Free energy of the spin-½ XXZ model on the hyperoctagon lattice at T = 6

The infinite hyperoctagon lattice has sites A, B, C and D in each cell (x,y,z). The bonds are A–B, A–C(1,0,0), A–D(0,0,−1), B–C, B–D, C–D(0,1,0) and their translates, where a bare letter means cell 0. Each site has Pauli matrices X, Y, Z, and H is the sum of XᵢXⱼ + YᵢYⱼ − 2 ZᵢZⱼ over bonds. Bound f = −T ln tr e^(−H/T) per site.

Bounds are rounded outwards (lower ones down, upper ones up). Gaps and their scale Δ come from the printed numbers, and Δ is rounded up.

Cover the lattice with copies of a tile of N sites. The product of their Gibbs states gives Nf ≤ −T ln tr e^(−H_tile/T) + ⟨cut bonds⟩ (Gibbs–Bogoliubov). For a lower bound, put bonds related by H's symmetries in one class, and divide each coupling in the tile by the share of its class that the tiles keep. H is then the mean of that tiling's symmetric images, and as f is concave in H, Nf is at least the scaled tile's free energy.

The tile 1 = A, 2 = B, 3 = C, 4 = D has these levels, with Sᶻ = ΣZᵢ/2.
Sᶻ = 0: on ↑↑↓↓, ↑↓↑↓, ↑↓↓↑, ↓↑↑↓, ↓↑↓↑, ↓↓↑↑, [2, 2, 2, 0, 0, 0; 2, 2, 0, 2, 0, 0; 2, 0, 2, 0, 2, 0; 0, 2, 0, 2, 0, 2; 0, 0, 2, 0, 2, 2; 0, 0, 0, 2, 2, 2] gives −2, 0 (×2), 4 (×2), 6
Sᶻ = ±1: on ↑↑↑↓, ↑↑↓↑, ↑↓↑↑, ↓↑↑↑, [−2, 0, 2, 0; 0, −2, 2, 0; 2, 2, 6, 2; 0, 0, 2, −2] gives 2 − 2√7, −2 (×2), 2 + 2√7
Sᶻ = ±2: −6
The trace is 2e^(1) + 2e^(0.5486) + 5e^(1/3) + 2 + 2e^(−2/3) + e^(−1) + 2e^(−1.215) ≈ 19.864, and the cut bonds average zero, so f ≤ −4.4833. Scaling 1–2, 2–3, 2–4 by 2 makes the trace 2e^(2) + 2e^(1.0972) + 5e^(2/3) + 2 + 2e^(−4/3) + e^(−2) + 2e^(−2.431) ≈ 33.347, so f ≥ −5.2605.

These are the bounds from the most compact tiles found, with times that leave out that search.
N | bonds kept | f ≥ | f ≤ | time
4 | 3 of 6 | −5.2605 | −4.4833 | 0.01 s
8 | 7 of 12 | −5.1434 | −4.5365 | 0.03 s
12 | 12 of 18 | −5.0512 | −4.5903 | 2 s

Now order the sites by z, then y, then x, then letter. Give each a shield, a few earlier sites, and let h be its bonds to earlier sites. By strong subadditivity, f is at least the mean over sites of ⟨h⟩ − T[S(site and shield) − S(shield)]. Each term alone is at least −T ln λmax(R), where R is e^(−h/T) traced over the site.
A has the earlier neighbour D(0,0,−1), and R = 2.152. Its shield then grows by C(0,−1,0), A(−1,0,0), C(1,−1,0), D(1,0,−1).
B has the earlier neighbour A, and R = 2.152. Its shield then grows by C(0,−1,0), A(−1,0,0), D(0,1,−1), D(−1,0,0).
C has the earlier neighbours B, A(−1,0,0), and R has eigenvalues 2.000, 2.183, 2.535 (×2). Its shield then grows by D(0,1,−1), D(−1,1,−1), C(−1,0,0).
D has the earlier neighbours B, C(0,−1,0), and R has eigenvalues 2.000, 2.183, 2.535 (×2). Its shield then grows by D(−1,0,0), D(−1,−1,0), C(1,−1,0).
So −(3/2) ln(2.152 × 2.152 × 2.535 × 2.535) gives f ≥ −5.09. The Markov entropy decomposition instead minimizes that mean over density matrices that agree wherever their images under H's symmetries overlap, with shields grown to k sites. Its gap to the best tiling's f ≤ −4.5903 is given relative to Δ = 0.658, the most that the best lower bound lets f lie below −T ln 2.
k | unknown averages | f ≥ | gap/Δ | time
1 | 4 | −4.9908 | 61% | 0.1 s
2 | 8 | −4.8417 | 38% | 0.1 s
3 | 60 | −4.8201 | 35% | 0.3 s
4 | 242 | −4.8165 | 34% | 0.9 s
5 | 1040 | −4.8161 | 34% | 6 s

These are some uncertified averages in the density matrices that attain those bounds, with a dash where none of them holds the sites.
average | k = 1 | k = 2 | k = 5
⟨XX⟩ on A, B | −0.095 | −0.104 | −0.110
⟨ZZ⟩ on A, B | 0.415 | 0.336 | 0.297
⟨ZZ⟩ on A, C(0,−1,0) | – | 0.270 | 0.043
⟨ZZ⟩ on D(0,0,−1), C(0,−1,0) | – | 0.697 | 0.041
⟨ZZ⟩ on B, C(0,−1,0) | 0.822 | 0.244 | 0.103

With translations as the only lattice symmetry, k = 4 gives −4.8206. For comparison, the high-temperature series −T ln 2 − (9/2)T⁻¹ + 3T⁻² + (45/4)T⁻³ is no bound. It is set beside the bounds on f here.
T | k = 4 ≥ | tiles ≤ | series
24 | −16.818 | −16.756 | −16.817
12 | −8.671 | −8.551 | −8.665
6 | −4.817 | −4.590 | −4.773
3 | −3.264 | −2.810 | −2.829
3/2 | −3.007 | −2.164 | 0.627